The spin of six strongly repelling electrons on a seven-site cluster with 16 bonds

The seven sites have one orbital each, and the 16 bonds are 1–2–…–7, 1–4, 1–6, 1–7, 2–4, 2–6, 2–7, 3–6, 3–7, 4–7 and 5–7. The Hamiltonian is H = −t Σ hᵢⱼ + U Σ nᵢ↑nᵢ↓, where hᵢⱼ = Σσ (c†ᵢσ cⱼσ + h.c.) hops along a bond. Here t = −1, so energies are in units of |t|.

This finite Hubbard model holds six electrons, and E(S) is its lowest energy with total spin S. Which spin does the ground state have at large U, and from which U on can that be proved?

Each U that suffices for the proof is rounded up, as are bounds marked ≤, and any U up to which a trial state wins is rounded down. Ratios and percentages come from the printed numbers.

The one-electron levels are −2.51144, −1.37947, −1.21781, 0 (twice), 0.40294 and 4.70577. The fully polarized state fills the lowest six, for an energy of −4.7058 at any U. There is one hole, and the product of the matrix elements −t is positive around every loop, so Nagaoka's theorem puts that state among the lowest at U = ∞. Let T be the hopping, P project on states with no doubly occupied site, and Q = 1 − P. At U = ∞ only PTP is left.

S | multiplets in P | in Q | lowest of T | lowest of PTP
0 | 35 | 455 | −10.2174 | −3.5508
1 | 63 | 525 | −8.9996 | −3.9304
2 | 35 | 105 | −7.6202 | −4.4697
3 | 7 | 0 | −4.7058 | −4.7058

The septet wins at U = ∞, and since that state feels no repulsion, its energy E* ≈ −4.7058 is an upper bound at every U. For another spin, let γ be the height of PTP above E*, and κ the depth of T below E*, so that Q(H − E*)Q ≥ U − κ. With B = QTP, the Schur complement shows that this spin lies above E* once U > κ + ‖B(PTP − E*)⁻¹B†‖, and more crudely once U > κ + ‖B‖²/γ. For S = 2 the crude value is about 2.9144 + 20.00/0.2361. Keeping all of QHQ gives the exact U at which the spin passes E*. Each value is rounded up and verified (0.7 s in all), and covers every larger U.

S | κ | γ | ‖B‖² | U that suffices: crude | with the resolvent | with all of QHQ
0 | 5.5116 | 1.1550 | 30.22 | 31.7 | 17.3 | 10.6
1 | 4.2938 | 0.7754 | 28.00 | 40.5 | 20.1 | 14.1
2 | 2.9144 | 0.2361 | 20.00 | 87.7 | 27.1 | 22.8

So the ground state is a septet for every U ≥ 22.8. The crude test asks for 3.8 times that, and the resolvent for 1.19 times. Trial states show where full polarization fails. Moving the top electron to the lowest orbital with its spin reversed gains 2.9144, and costs U times the double occupancy Σ⟨nᵢ↑⟩⟨nᵢ↓⟩ = 2×0.8149×0.1528 + 0.6479×0.0175 + 2×0.8401×0.2270 + 0.2750×0.1968 + 0.7672×0.0260 ≈ 0.716. A Gutzwiller factor g on the doubly occupied amplitudes trades one for the other.

g | ⟨T⟩ − E* ≤ | double occupancy ≤ | beats E* for U <
1 | −2.9143 | 0.71592 | 4.07
0.7 | −2.7372 | 0.55254 | 4.95
0.5 | −2.2396 | 0.38651 | 5.79
0.3 | −1.1571 | 0.18488 | 6.25
0.2 | −0.3565 | 0.09158 | 3.89
0.1 | 0.5616 | 0.02459 | never

The best state with one reversed spin beats E* up to U = 22.7. The threshold for full polarization therefore lies between 22.7 and 22.8. The table's best Gutzwiller state gets to 27% of the latter. Uncertified values of E(S) − E*, for the spins that depend on U, are:

U | S = 0 | S = 1 | S = 2
1 | −4.127 | −3.261 | −2.249
2 | −3.020 | −2.460 | −1.705
5 | −1.122 | −1.099 | −0.781
10 | −0.059 | −0.279 | −0.293
20 | 0.534 | 0.222 | −0.032
50 | 0.903 | 0.549 | 0.128
100 | 1.028 | 0.661 | 0.182

Other electron numbers N < 7 go the same way. Near ties at U = ∞ are left undecided.

N | E* | other S | κ | γ | ‖B‖² | U with the resolvent | with all of QHQ
2 | −4.1491 (S = 0) | 1 | −0.2582 | 0.2582 | 0.00 | 0 | 0
3 | −5.113 (S = 1/2 or 3/2, within 0.01) | – | – | – | – | – | –
4 | −5.9724 (S = 1) | 0 | 1.8094 | 0.1548 | 26.56 | 46.4 | 41.2
4 | the same | 2 | −0.8637 | 0.8637 | 0.00 | 0 | 0
5 | −5.4954 (S = 3/2) | 1/2 | 3.5042 | 0.0122 | 28.40 | 621 | 616
5 | the same | 5/2 | −0.3867 | 0.3867 | 0.00 | 0 | 0